Stark shift of singlet SiCl₂ at 200 kV/cm

Treat singlet SiCl₂ as a rigid rotor with principal axes a, b and c, ignoring nuclear spin. Its calculated dipole (B3LYP/def2-TZVPPD) is 1.06 D along the b axis. With no angular momentum about the field, a state is a function of the field's direction n = (x, y, z) in the frame (a, b, c). In GHz, with its rounded rotational constants, a coupling of 0.5034 per D·kV/cm and L = −i n×∇ on the unit sphere,

H = 14.5 L_x² + 2.73 L_y² + 2.3 L_z² − 107y.

Bound its lowest eigenvalue E, and how well 200 kV/cm orients the dipole. All claims are about this model, not about experiment.

Bounds, including derived ones and any figure marked "at least", are rounded outwards (lower ones down, upper ones up). Gaps and percentages come from the printed bounds.

The field term alone gives E ≥ −107. To use the kinetic energy, take Barta's bound E ≥ min Hψ/ψ with ψ = exp(k·n). The linear part of this local energy is (16.8k_y − 107)y, when k_x = k_z = 0, and the rest is −14.5(n×k)_x² − 2.73(n×k)_y² − 2.3(n×k)_z². Cancelling the linear part, with k ≈ (0, 6.37, 0), proves E ≥ −589, worse than before. The better choice k = (0, 1.8, 0) has

Hψ/ψ ≈ −76.76y − 7.452x² − 46.98z².

Add 46.99(x² + y² + z² − 1), which is zero, and complete the squares:

39.54x² + 46.99(y − 0.8168)² + 0.01z² − 78.338.

Done in exact fractions, this gives E ≥ −78.34.

From above, k = (0, 2.5, 0) has |⟨n⟩| = coth 2|k| − 1/(2|k|) = 0.80009, with |k| = 2.5000, and energy (0.80009/2.5000)(8.4·2.5² − 107·2.5). Hence E ≤ −68.8.

For a convergent ladder, keep the spherical harmonics up to J, and within the rest replace the field term by its minimum, −107. That lowers H and leaves only shell J + 1 coupled; higher shells lie above 2.3(J + 2)(J + 3) − 107. At J = 0 the coupled levels solve E = −107²/[3(−90.2 − E)], the rest of shell 1 lies at −102.0 and −89.8, and the bound is the least of all these.

J | lower | Ritz (upper) | gap/|E| | time
0 | −122 | 0 | 172% | 5 ms
1 | −108 | −53 | 78% | 4 ms
2 | −93 | −67 | 37% | 4 ms
3 | −77.7 | −70.1 | 11% | 5 ms
4 | −71.11 | −70.71 | 0.56% | 6 ms
5 | −70.828 | −70.804 | 0.034% | 8 ms
6 | −70.8144 | −70.8131 | 0.0018% | 9 ms
7 | −70.813752 | −70.813702 | 7.1×10⁻⁵% | 10 ms
8 | −70.813733 | −70.813730 | 4.2×10⁻⁶% | 20 ms

So the exponentials miss E by 11% from below and 2.8% from above, and the ladder passes them at J = 3 and J = 3. Second-order perturbation theory, −(107²/16.8)/3 = −227, is too low by at least 150. Harmonic libration about the field, with quanta 22.19 and 55.70, gives half their sum less 107, or −68.06, too high by at least 2.7.

E is concave in the field, and its slope against the relative field is −107⟨cos⟩, for the angle between dipole and field. At 198 and 202 kV/cm it is at least −69.93995 and −71.68852, against at most −70.81373 midway. So (−69.93995 + 70.81373)/0.01 ≤ 107⟨cos⟩ ≤ (−70.81373 + 71.68852)/0.01, and for singlet SiCl₂ ⟨cos⟩ lies in [0.81661, 0.81757]. The next eigenvalue of this H, 5.03 above E without a field, lies in [−49.90152, −49.90148] by the last row's matrices, which is 20.9122 to 20.9123 above it.

Gaps and ratios use the printed bounds unless stated. Intermediate decimals and uncertified values are each rounded from full precision, but the libration estimate uses the printed ones. The comparisons with E use the table's best bounds, which are tighter than the worked exponentials'.